Bounding H² instead of H: the Majorana–Hubbard model on a graph of six sites and six bonds

The γᵢ are Hermitian, with γᵢγⱼ + γⱼγᵢ = 2δᵢⱼ, and act on 8 states, of both fermion parities. A string is a Hermitian product such as iγ₁γ₂, and squares to 1. Enclose the lowest eigenvalue E₀ of
  (a) H = iγ₁γ₂ + iγ₁γ₃ + iγ₂γ₄ + iγ₃γ₅ + iγ₄γ₅ + iγ₄γ₆ − γ₁γ₂γ₄γ₆
  (b) H = iγ₁γ₂ + iγ₁γ₃ − 2iγ₂γ₄ − 2iγ₃γ₅ + iγ₄γ₅ + iγ₄γ₆ + 2γ₁γ₂γ₃γ₄ − 2γ₂γ₃γ₄γ₅

Bounds are rounded outwards (lower ones down, upper ones up). Percentages come from the rounded numbers as printed.

(a) A sum Σ aP of mutually anticommuting strings squares to Σ a², so it is at least −√(Σ a²). Splitting the terms into such groups,
  iγ₁γ₃ + iγ₃γ₅ ≥ −√(1 + 1) = −√2
  iγ₂γ₄ + iγ₄γ₅ + iγ₄γ₆ ≥ −√(1 + 1 + 1) = −√3
  iγ₁γ₂ − γ₁γ₂γ₄γ₆ ≥ −2 (term by term)
and E₀ ≥ −2 − √2 − √3 ≥ −5.1463.

In H², only commuting pairs leave cross terms:
  2(iγ₁γ₂)(iγ₃γ₅) = −2γ₁γ₂γ₃γ₅
  2(iγ₁γ₂)(iγ₄γ₅) = −2γ₁γ₂γ₄γ₅
  2(iγ₁γ₂)(iγ₄γ₆) = −2γ₁γ₂γ₄γ₆
  2(iγ₁γ₂)(−γ₁γ₂γ₄γ₆) = 2iγ₄γ₆
  2(iγ₁γ₃)(iγ₂γ₄) = 2γ₁γ₂γ₃γ₄
  2(iγ₁γ₃)(iγ₄γ₅) = −2γ₁γ₃γ₄γ₅
  2(iγ₁γ₃)(iγ₄γ₆) = −2γ₁γ₃γ₄γ₆
  2(iγ₂γ₄)(iγ₃γ₅) = 2γ₂γ₃γ₄γ₅
  2(iγ₂γ₄)(−γ₁γ₂γ₄γ₆) = 2iγ₁γ₆
  2(iγ₃γ₅)(iγ₄γ₆) = 2γ₃γ₄γ₅γ₆
  2(iγ₃γ₅)(−γ₁γ₂γ₄γ₆) = 2iγ₁γ₂γ₃γ₄γ₅γ₆
  2(iγ₄γ₆)(−γ₁γ₂γ₄γ₆) = 2iγ₁γ₂
So H² = 7 − 2γ₁γ₂γ₃γ₅ − 2γ₁γ₂γ₄γ₅ − 2γ₁γ₂γ₄γ₆ + 2iγ₄γ₆ + 2γ₁γ₂γ₃γ₄ − 2γ₁γ₃γ₄γ₅ − 2γ₁γ₃γ₄γ₆ + 2γ₂γ₃γ₄γ₅ + 2iγ₁γ₆ + 2γ₃γ₄γ₅γ₆ + 2iγ₁γ₂γ₃γ₄γ₅γ₆ + 2iγ₁γ₂. Shifting H cancels γ₁γ₂γ₄γ₆, iγ₄γ₆ and iγ₁γ₂: (H − 1)² = 8 − 2γ₁γ₂γ₃γ₅ − 2γ₁γ₂γ₄γ₅ + 2γ₁γ₂γ₃γ₄ − 2γ₁γ₃γ₄γ₅ − 2γ₁γ₃γ₄γ₆ − 2iγ₁γ₃ + 2γ₂γ₃γ₄γ₅ + 2iγ₁γ₆ − 2iγ₂γ₄ + 2γ₃γ₄γ₅γ₆ + 2iγ₁γ₂γ₃γ₄γ₅γ₆ − 2iγ₃γ₅ − 2iγ₄γ₅.

Grouping again,
  −2iγ₁γ₃ + 2γ₂γ₃γ₄γ₅ + 2γ₃γ₄γ₅γ₆ ≤ √(4 + 4 + 4) = 2√3
  2γ₁γ₂γ₃γ₄ − 2γ₁γ₂γ₃γ₅ − 2γ₁γ₂γ₄γ₅ − 2γ₁γ₃γ₄γ₅ + 2iγ₁γ₆ ≤ √(4 + 4 + 4 + 4 + 4) = 2√5
  −2iγ₃γ₅ − 2iγ₄γ₅ − 2γ₁γ₃γ₄γ₆ ≤ √(4 + 4 + 4) = 2√3
  −2iγ₂γ₄ + 2iγ₁γ₂γ₃γ₄γ₅γ₆ ≤ 4 (term by term)
Thus (H − 1)² ≤ 12 + 4√3 + 2√5 and E₀ ≥ −3.8374.

For an upper bound, start from the state with iγ₂γ₄ = iγ₃γ₅ = −1, iγ₁γ₆ = 1. With c = cos θ and s = sin θ, U = exp(iθG/2) has U†PU = cP + i·sPG if P anticommutes with G. Apply U in turn for
  G = iγ₁γ₅, c₁ = 15/17, s₁ = 8/17
  G = iγ₂γ₅, c₂ = 12/13, s₂ = −5/13
Only products of the fixed strings have nonzero means in the starting state, so ⟨iγ₁γ₂⟩ = ⟨iγ₄γ₆⟩ = 0, ⟨iγ₁γ₃⟩ = −s₁ = −8/17, ⟨iγ₂γ₄⟩ = −c₂ = −12/13, ⟨iγ₃γ₅⟩ = −c₁c₂ = −180/221, ⟨iγ₄γ₅⟩ = s₂ = −5/13, ⟨γ₁γ₂γ₄γ₆⟩ = c₁c₂ = 180/221. This gives ⟨H⟩ = −8/17 − 12/13 − 180/221 − 5/13 − 180/221 = −753/221 ≤ −3.4072.

Hence −3.8374 ≤ E₀ ≤ −3.4072, a gap of 13% of the trial energy's depth below the spectrum's mean (at 0). Numerically (uncertified) E₀ ≈ −3.5229, so the lower bound has 73% of the slack.

(b) Grouping the terms,
  iγ₁γ₂ + iγ₁γ₃ − 2γ₂γ₃γ₄γ₅ ≥ −√(1 + 1 + 4) = −√6
  −2iγ₂γ₄ + iγ₄γ₆ ≥ −√(4 + 1) = −√5
  2γ₁γ₂γ₃γ₄ − 2iγ₃γ₅ + iγ₄γ₅ ≥ −√(4 + 4 + 1) = −3
and E₀ ≥ −3 − √5 − √6 ≥ −7.6856.

The cross terms are
  2(iγ₁γ₂)(−2iγ₃γ₅) = 4γ₁γ₂γ₃γ₅
  2(iγ₁γ₂)(iγ₄γ₅) = −2γ₁γ₂γ₄γ₅
  2(iγ₁γ₂)(iγ₄γ₆) = −2γ₁γ₂γ₄γ₆
  2(iγ₁γ₂)(2γ₁γ₂γ₃γ₄) = −4iγ₃γ₄
  2(iγ₁γ₃)(−2iγ₂γ₄) = −4γ₁γ₂γ₃γ₄
  2(iγ₁γ₃)(iγ₄γ₅) = −2γ₁γ₃γ₄γ₅
  2(iγ₁γ₃)(iγ₄γ₆) = −2γ₁γ₃γ₄γ₆
  2(iγ₁γ₃)(2γ₁γ₂γ₃γ₄) = 4iγ₂γ₄
  2(−2iγ₂γ₄)(−2iγ₃γ₅) = 8γ₂γ₃γ₄γ₅
  2(−2iγ₂γ₄)(2γ₁γ₂γ₃γ₄) = −8iγ₁γ₃
  2(−2iγ₂γ₄)(−2γ₂γ₃γ₄γ₅) = 8iγ₃γ₅
  2(−2iγ₃γ₅)(iγ₄γ₆) = −4γ₃γ₄γ₅γ₆
  2(−2iγ₃γ₅)(−2γ₂γ₃γ₄γ₅) = 8iγ₂γ₄
  2(iγ₄γ₅)(−2γ₂γ₃γ₄γ₅) = 4iγ₂γ₃
So H² = 20 + 4iγ₂γ₃ + 4γ₁γ₂γ₃γ₅ − 2γ₁γ₂γ₄γ₅ − 2γ₁γ₂γ₄γ₆ − 4iγ₃γ₄ − 2γ₁γ₃γ₄γ₅ − 4γ₁γ₂γ₃γ₄ − 2γ₁γ₃γ₄γ₆ + 12iγ₂γ₄ + 8γ₂γ₃γ₄γ₅ − 8iγ₁γ₃ + 8iγ₃γ₅ − 4γ₃γ₄γ₅γ₆.

Grouping again,
  −8iγ₁γ₃ − 4iγ₃γ₄ + 8iγ₃γ₅ − 2γ₁γ₂γ₄γ₅ ≤ √(64 + 16 + 64 + 4) = 2√37
  4iγ₂γ₃ + 12iγ₂γ₄ − 2γ₁γ₃γ₄γ₅ − 2γ₁γ₃γ₄γ₆ − 4γ₃γ₄γ₅γ₆ ≤ √(16 + 144 + 4 + 4 + 16) = 2√46
  −4γ₁γ₂γ₃γ₄ + 4γ₁γ₂γ₃γ₅ + 8γ₂γ₃γ₄γ₅ ≤ √(16 + 16 + 64) = 4√6
  −2γ₁γ₂γ₄γ₆ ≤ 2
Thus H² ≤ 22 + 4√6 + 2√37 + 2√46 and E₀ ≥ −7.5848.

For an upper bound, start from the uniform mixture with iγ₁γ₃ = −1, iγ₂γ₄ = 1. Apply U in turn for
  G = iγ₁γ₅, c₁ = 3/5, s₁ = 4/5
  G = iγ₁γ₄, c₂ = 40/41, s₂ = −9/41
  G = iγ₂γ₆, c₃ = 40/41, s₃ = 9/41
  G = iγ₂γ₅, c₄ = 40/41, s₄ = 9/41
Then ⟨iγ₁γ₂⟩ = s₂c₃c₄ = −14400/68921, ⟨iγ₁γ₃⟩ = −c₁c₂ = −24/41, ⟨iγ₂γ₄⟩ = c₂c₃c₄ = 64000/68921, ⟨iγ₃γ₅⟩ = s₁c₄ = 32/41, ⟨iγ₄γ₅⟩ = −c₂c₃s₄ = −14400/68921, ⟨iγ₄γ₆⟩ = −c₂s₃ = −360/1681, ⟨γ₁γ₂γ₃γ₄⟩ = −c₁c₃c₄ = −960/1681, ⟨γ₂γ₃γ₄γ₅⟩ = s₁c₂c₃ = 1280/1681. This gives ⟨H⟩ = −14400/68921 − 24/41 − 2·(64000/68921) − 2·(32/41) − 14400/68921 − 360/1681 + 2·(−960/1681) − 2·(1280/1681) ≤ −7.3006.

Hence −7.5848 ≤ E₀ ≤ −7.3006, a gap of 3.9% of the trial energy's depth below the spectrum's mean (at 0). Numerically E₀ ≈ −7.4897, so the upper bound has 67% of the slack.